Borromean windows of AAABC and its parts, in Morse wells

Particles move in the three-dimensional continuum at zero total momentum, with H = Σkᵢpᵢ² + gΣxᵢⱼ v(rᵢⱼ), p = −i∇ and v(r) = exp(−2r) − exp(−r). Here k = ħ²/2m is 1 for A, 1 for B and 1/5 for C, and x is 1 for AA, 1 for AB, 0.42 for AC and 0 for BC. Like particles are bosons. For AAA, AAB, AAC, ABC, AAAB, AAAC, AABC and AAABC, numbered as written, bound the critical g above which H has negative spectrum. Which can be bound while none of their parts is?

Bounds are rounded outwards (lower ones down, upper ones up), which can only narrow a proved window. The table's ratios come from the printed bounds, and are also rounded outwards.

Counting nodes at zero energy shows that p² + gv first binds at g₀ ∈ [1.8283, 1.8284]. So a pair binds at g₀(kᵢ + kⱼ)/x, which is in [3.656, 3.657] for AA, [3.656, 3.657] for AB and [5.223, 5.224] for AC.
If the kinetic energy T is at least Σaᵢⱼpᵢⱼ², with each pᵢⱼ conjugate to rᵢⱼ, then H ≥ 0 for g ≤ g₀ min(a/x). The naive shares (kᵢ + kⱼ)/(number of bodies − 1) drop each pair's overall motion, and Hall and Post's (kᵢ + kⱼ)(mᵢ + mⱼ)/Σm do not. Better still, take a simplex with squared edges Dᵢⱼ, put (Dⱼₗ − Dᵢₗ)/2Dᵢⱼ of each spectator's pₗ into pᵢⱼ, match T whenever pᵢ = −pⱼ and the rest vanish, and tune D until a is nearly proportional to x. Shares and their equations are exact rationals, used unrounded, and decimals of a/x are rounded down. In the other direction, a trial state has negative energy above g = ⟨T⟩/⟨−Σxv⟩.

AAA. For AA, the naive a/x = 1 gives 1.828, and Hall and Post's 4/3 gives 2.437. A Gaussian with ⟨r²⟩ ≈ 19.4 has ⟨T⟩ ≤ 0.4632 and ⟨Σxv⟩ ≤ −0.1280, so its energy is negative from g = 3.619.

AAB. For AA and AB, the naive a/x = (1, 1) gives 1.828, and Hall and Post's (4/3, 4/3) gives 2.437. Edges D₁₂ = 1 and D₁₃ = 1 give p₁₂ = (p₁ − p₂)/2 and p₁₃ = (p₁ − p₃)/2. Matching needs
a₁₂ + (1/2) a₁₃ = 2
(1/4) a₁₂ + (5/4) a₁₃ = 2
so T = (4/3) p₁₂² + (4/3) (p₁₃² + p₂₃²). Now a/x ≥ (4/3, 4/3), and nothing binds up to 2.437. A Gaussian with ⟨r²⟩ ≈ (19.4, 19.4) has ⟨T⟩ ≤ 0.4632 and ⟨Σxv⟩ ≤ −0.1280, so its energy is negative from g = 3.619.

AAC. For AA and AC, the naive a/x = (1, 10/7) gives 1.828, and Hall and Post's (4/7, 120/49) gives only 1.044. Edges D₁₂ = 21 and D₁₃ = 19 give p₁₂ = (p₁ − p₂)/2 and p₁₃ = (p₁ − p₃)/2 − (1/19)p₂. Matching needs
a₁₂ + 0.6108 a₁₃ ≈ 2
(1/4) a₁₂ + 1.2001 a₁₃ ≈ 1.2
so T ≈ 1.592 p₁₂² + 0.6683 (p₁₃² + p₂₃²). Now a/x ≥ (1.591, 1.591), and nothing binds up to 2.908. A Gaussian with ⟨r²⟩ ≈ (20.2, 18.6) has ⟨T⟩ ≤ 0.3388 and ⟨Σxv⟩ ≤ −0.07840, so its energy is negative from g = 4.322.

ABC. For AB and AC, the naive a/x = (1, 10/7) gives 1.828, and Hall and Post's (4/7, 120/49) gives only 1.044. Edges D₁₂ = 22, D₁₃ = 53 and D₂₃ = 56 give p₁₂ = (p₁ − p₂)/2 + (3/44)p₃, p₁₃ = (p₁ − p₃)/2 + (17/53)p₂ and p₂₃ = (p₂ − p₃)/2 + (31/112)p₁. Matching needs
a₁₂ + 0.0321 a₁₃ + 0.0498 a₂₃ ≈ 2
0.1865 a₁₂ + a₁₃ + 0.6034 a₂₃ ≈ 1.2
0.3228 a₁₂ + 0.6736 a₁₃ + a₂₃ ≈ 1.2
so T ≈ 1.973 p₁₂² + 0.8295 p₁₃² + 0.004200 p₂₃². Now a/x ≥ (1.973, 1.975), and nothing binds up to 3.607. A Gaussian with ⟨r²⟩ ≈ (17.8, 27.2, 30.9) has ⟨T⟩ ≤ 0.3191 and ⟨Σxv⟩ ≤ −0.05908, so its energy is negative from g = 5.402.

AAAB. For AA and AB, the naive a/x = (2/3, 2/3) gives 1.218, and Hall and Post's (1, 1) gives 1.828. Edges D₁₂ = 1 and D₁₄ = 1 give p₁₂ = (p₁ − p₂)/2 and p₁₄ = (p₁ − p₄)/2. Matching needs
(3/2) a₁₂ + (1/2) a₁₄ = 2
(1/2) a₁₂ + (3/2) a₁₄ = 2
so T = (p₁₂² + p₁₃² + p₂₃²) + (p₁₄² + p₂₄² + p₃₄²). Now a/x ≥ (1, 1), and nothing binds up to 1.828. A Gaussian with ⟨r²⟩ ≈ (19.4, 19.4) has ⟨T⟩ ≤ 0.6948 and ⟨Σxv⟩ ≤ −0.2560, so its energy is negative from g = 2.715.

AAAC. For AA and AC, the naive a/x = (2/3, 20/21) gives 1.218, and Hall and Post's (1/2, 15/7) gives only 0.914. Edges D₁₂ = 22 and D₁₄ = 19 give p₁₂ = (p₁ − p₂)/2 and p₁₄ = (p₁ − p₄)/2 − (3/38)(p₂ + p₃). Matching needs
(3/2) a₁₂ + 0.6704 a₁₄ ≈ 2
(1/2) a₁₂ + 1.3546 a₁₄ ≈ 1.2
so T ≈ 1.123 (p₁₂² + p₁₃² + p₂₃²) + 0.4715 (p₁₄² + p₂₄² + p₃₄²). Now a/x ≥ (1.122, 1.122), and nothing binds up to 2.051. A Gaussian with ⟨r²⟩ ≈ (20.2, 17.8) has ⟨T⟩ ≤ 0.5527 and ⟨Σxv⟩ ≤ −0.1813, so its energy is negative from g = 3.049.

AABC. For AA, AB and AC, the naive a/x = (2/3, 2/3, 20/21) gives 1.218, and Hall and Post's (1/2, 1/2, 15/7) gives only 0.914. Edges D₁₂ = 50, D₁₃ = 54, D₁₄ = 54 and D₃₄ = 63 give p₁₂ = (p₁ − p₂)/2, p₁₃ = (p₁ − p₃)/2 + (1/27)p₂ + (1/12)p₄, p₁₄ = (p₁ − p₄)/2 + (1/27)p₂ + (1/12)p₃ and p₃₄ = (p₃ − p₄)/2. Matching needs
a₁₂ + 0.4287 a₁₃ + 0.4287 a₁₄ ≈ 2
(1/4) a₁₂ + 1.2884 a₁₃ + 0.1758 a₁₄ + (1/4) a₃₄ ≈ 2
(1/4) a₁₂ + 0.1758 a₁₃ + 1.2884 a₁₄ + (1/4) a₃₄ ≈ 1.2
(49/72) a₁₃ + (49/72) a₁₄ + a₃₄ = 1.2
so T ≈ 1.246 p₁₂² + 1.239 (p₁₃² + p₂₃²) + 0.5201 (p₁₄² + p₂₄²) + 0.002828 p₃₄². Now a/x ≥ (1.245, 1.239, 1.238), and nothing binds up to 2.263. A Gaussian with ⟨r²⟩ ≈ (18.5, 19.8, 19.8, 23.0) has ⟨T⟩ ≤ 0.5517 and ⟨Σxv⟩ ≤ −0.1637, so its energy is negative from g = 3.371.

AAABC. For AA, AB and AC, the naive a/x = (1/2, 1/2, 5/7) gives 0.914, and Hall and Post's (4/9, 4/9, 40/21) gives only 0.812. Edges D₁₂ = 41, D₁₄ = 44, D₁₅ = 39 and D₄₅ = 45 give p₁₂ = (p₁ − p₂)/2, p₁₄ = (p₁ − p₄)/2 + (3/88)(p₂ + p₃) + (3/44)p₅, p₁₅ = (p₁ − p₅)/2 − (1/39)(p₂ + p₃) + (1/78)p₄ and p₄₅ = (p₄ − p₅)/2 − (1/18)(p₁ + p₂ + p₃). Matching needs
(3/2) a₁₂ + 0.4341 a₁₄ + 0.5526 a₁₅ ≈ 2
(1/2) a₁₂ + 1.5705 a₁₄ + 0.2403 a₁₅ + (25/81) a₄₅ ≈ 2
(1/2) a₁₂ + 0.1888 a₁₄ + 1.4500 a₁₅ + (16/81) a₄₅ ≈ 1.2
0.9685 a₁₄ + 0.7890 a₁₅ + a₄₅ ≈ 1.2
so T ≈ 0.9240 (p₁₂² + p₁₃² + p₂₃²) + 0.9192 (p₁₄² + p₂₄² + p₃₄²) + 0.3889 (p₁₅² + p₂₅² + p₃₅²) + 0.002958 p₄₅². Now a/x ≥ (0.9240, 0.9192, 0.9258), and nothing binds up to 1.680. A Gaussian with ⟨r²⟩ ≈ (19.1, 20.2, 18.5, 21.0) has ⟨T⟩ ≤ 0.7753 and ⟨Σxv⟩ ≤ −0.3095, so its energy is negative from g = 2.506.

Sums of correlated Gaussians (their number and time in brackets) give upper bounds. A cluster also has negative spectrum once any part of it does, which gives the better upper bound 3.657 for ABC (from AB). The last column is the critical g relative to the g at which one of the cluster's pairs first binds, so it is at most 1.
cluster | critical g ≥ | ≤, small basis | ≤, large basis | ratio
AAA | 2.437 | 2.918 (8, 0.3 s) | 2.915 (32, 4.5 s) | [0.666, 0.798]
AAB | 2.437 | 2.932 (8, 0.1 s) | 2.915 (32, 1.8 s) | [0.666, 0.798]
AAC | 2.908 | 3.475 (8, 0.2 s) | 3.450 (32, 1.8 s) | [0.795, 0.944]
ABC | 3.607 | 3.684 (8, 0.08 s) | 3.661 (32, 0.5 s) | [0.986, 1.000]
AAAB | 1.828 | 2.341 (6, 0.4 s) | 2.324 (28, 7.8 s) | [0.499, 0.636]
AAAC | 2.051 | 2.619 (6, 0.3 s) | 2.600 (28, 8.4 s) | [0.560, 0.712]
AABC | 2.263 | 2.844 (10, 0.3 s) | 2.818 (48, 8.1 s) | [0.618, 0.771]
AAABC | 1.680 | 2.216 (6, 0.7 s) | 2.193 (28, 14 s) | [0.459, 0.600]
AAA is bound with no bound part for 2.915 < g ≤ 3.656. AAB is bound with no bound part for 2.915 < g ≤ 3.656. AAC is bound with no bound part for 3.450 < g ≤ 3.656. For ABC no window below the pair's 3.656 is proved. AAAB is bound with no bound part for 2.324 < g ≤ 2.437. AAAC has negative spectrum before any pair does, but AAA is only excluded up to 2.437, so which of them binds first is undecided. AABC has negative spectrum before any pair does, but AAB is only excluded up to 2.437, so which of them binds first is undecided. AAABC has negative spectrum before any pair does, but AAAB is only excluded up to 1.828, so which of them binds first is undecided.